Exactly solvable pieces for the spin-2 Heisenberg model on the triangle-decorated hyperoctagon lattice, J = (1, 1)

Spins 2 sit on the infinite hyperoctagon lattice with an extra site joined to both ends of every bond. Its 3D cell has ten sites (A1 to A4, B1 to B6), and A3(0,1,0) is A3 shifted by (0,1,0) cells. Each cell's 18 bonds form two symmetry classes:
class 1, J₁ = 1: A1–A2, A1–A3(0,1,0), A1–A4(0,0,−1), A2–A3, A2–A4, A3–A4(1,0,0) (original bonds, making a connected net)
class 2, J₂ = 1: A1–B1, A1–B2(0,1,0), A1–B4(0,0,−1), A2–B1, A2–B3, A2–B6, A3–B2, A3–B3, A3–B5, A4–B4, A4–B5(−1,0,0), A4–B6 (making a connected net)
H = Σ J Sᵢ·Sⱼ counts each bond once, with ħ = 1. Bound the ground-state energy per site, e.

Decimal bounds are rounded outwards (lower ones down, upper ones up). Gaps and percentages come from the printed numbers.

Let cₖ be the mean of ⟨S·S⟩ over class k. The classes have 3/5 and 6/5 bonds per site, so e = (3/5)c₁ + (6/5)c₂. An operator inequality on a small piece, averaged over its symmetry copies, constrains c₁ and c₂ in any state. Minimizing e under such constraints gives a lower bound. A piece's sites are numbered as listed, and a sum of spins shares its letter with its quantum number.

Single bonds allow −6 ≤ c₁, c₂ ≤ 4, so e ≥ −54/5, with the optimum c = (−6, −6).

Stars.
(a) On the four-arm star {A1, A2, B1, B2(0,1,0), B4(0,0,−1)}, K = S₂+S₃+S₄+S₅ and T = S₁+K give S₁·K = (1/2)T(T+1) − (1/2)K(K+1) − 3, with minimum −18 at (K, T) = (8, 6) (next −16 at (7, 5), then −14 at (6, 4)). Its bonds 1–2 (class 1) and 1–3, 1–4, 1–5 (class 2) give c₁ + 3c₂ ≥ −18, which the last optimum's −24 violates.
(b) On the six-arm star {A1, A2, B1, A3(0,1,0), A4(0,0,−1), B2(0,1,0), B4(0,0,−1)}, K = S₂+…+S₇ and T = S₁+K give S₁·K = (1/2)T(T+1) − (1/2)K(K+1) − 3, with minimum −26 at (K, T) = (12, 10) (next −24 at (11, 9), then −22 at (10, 8)). Its bonds 1–2, 1–4, 1–5 (class 1) and 1–3, 1–6, 1–7 (class 2) give 3c₁ + 3c₂ ≥ −26, which the last optimum's −36 violates.
By (a) and (b), e = (3/10)(c₁ + 3c₂) + (1/10)(3c₁ + 3c₂) ≥ −27/5 − 13/5 = −8, now at c = (−4, −14/3).

Simplices.
(c) On the triangle {A1, A2, B1}, T = S₁+S₂+S₃ gives S₁·S₂ + S₁·S₃ + S₂·S₃ = (1/2)T(T+1) − 9, with minimum −9 at T = 0 (next −8 at 1, then −6 at 2). Its bonds 1–2 (class 1) and 1–3, 2–3 (class 2) give c₁ + 2c₂ ≥ −9, which the last optimum's −40/3 violates.
By (c), e = (3/5)(c₁ + 2c₂) ≥ −27/5, now at c = (−14/3, −13/6).

Pieces with weighted inner bonds.
(d) On the three-triangle windmill {A1, A2, B1, A3(0,1,0), B2(0,1,0), A4(0,0,−1), B4(0,0,−1)}, K = S₂+S₃, L = S₄+S₅, M = S₆+S₇, N = K+L+M and T = S₁+N give S₁·N + S₆·S₇ + S₄·S₅ + S₂·S₃ = (1/2)T(T+1) − (1/2)N(N+1) + (1/2)M(M+1) + (1/2)L(L+1) + (1/2)K(K+1) − 21, with minimum −23 at (K, L, M, N, T) = (1, 1, 1, 3, 1), (1, 1, 2, 4, 2), (1, 2, 2, 5, 3) and (2, 2, 2, 6, 4) (next −22), up to swapping like groups of sites. Its bonds 1–2, 1–4, 1–6 (class 1) and 1–3, 1–5, 1–7, 2–3, 4–5, 6–7 (class 2) give 3c₁ + 6c₂ ≥ −23, which the last optimum's −27 violates.
By (d), e = (1/5)(3c₁ + 6c₂) ≥ −23/5, now at c = (−5/3, −3).

Trial states give upper bounds.
Point the spins in a plane, with A1 at 0°, A2 at 120°, A3 at 0°, A4 at 240°, B1 at 240°, B2 at 120°, B3 at 240°, B4 at 120°, B5 at 120°, B6 at 0°, and turn them by 0°, 120° and 0° per cell along the three axes. Then c₁ = 4cos 120° and c₂ = 4cos 120°, so e ≤ −18/5 = −3.6.
Or isolate the triangle {A1, A2, B1}, the three-arm star {A3, B2, B3, B5} and the two-arm star {A4, B4, B6}, repeated in every cell. Rotation-averaged ground states make all other bonds vanish. On {A1, A2, B1}, the levels are those of (c). On {A3, B2, B3, B5}, K = S₂+S₃+S₄ and T = S₁+K give S₁·K = (1/2)T(T+1) − (1/2)K(K+1) − 3, with minimum −14 at (K, T) = (6, 4). On {A4, B4, B6}, K = S₂+S₃ and T = S₁+K give S₁·K = (1/2)T(T+1) − (1/2)K(K+1) − 3, with minimum −10 at (K, T) = (4, 2). So e ≤ (−9 − 14 − 10)/10 = −33/10 = −3.3.

Each row keeps the pieces above it, except in the last column. Gaps run from the exact fractions above to the −18/5 of the coplanar state, relative to its magnitude.
pieces added | inequalities kept for these pieces (the strongest for each left side) | e ≥ | gap | e ≥ from these and single bonds
single bonds | 4 | −10.8000 | 200% | −10.8000
stars | 7 | −8.0000 | 122% | −8.0000
simplices | 1 | −5.4000 | 50% | −5.4000
pieces with weighted inner bonds | 39 | −4.6000 | 28% | −4.6000
Of the inequalities kept in all rows together, 43 aren't printed above, as no bound in the table needs them.

So −4.6000 ≤ e ≤ −3.6000. With e ≤ −18/5, the inequalities above force −5.834 ≤ c₂ ≤ 0.000.

Varying J₂ alone also uses:
  3c₁ ≥ −14, from equal weights on the three-arm star {A1, A2, A3(0,1,0), A4(0,0,−1)}
  c₁ + 4c₂ ≥ −16, from weights 2 (1–2, 1–3) and 1 (2–3) on the triangle {B1, A1, A2}
  9c₁ + 15c₂ ≥ −60, from weights 3 (1–2, 1–3, 1–4, 1–5, 1–6, 1–7) and 2 (2–3, 4–5, 6–7) on the three-triangle windmill {A1, A2, B1, A3(0,1,0), B2(0,1,0), A4(0,0,−1), B4(0,0,−1)}
The bound is then a broken line:
J₂ | optimal c | e ≥
0 to 5/6 | (−14/3, −6/5) | −14/5 − (36/25)J₂
5/6 to 1 | (−5/3, −3) | −1 − (18/5)J₂
1 to 2 | (2/3, −25/6) | 2/5 − 5J₂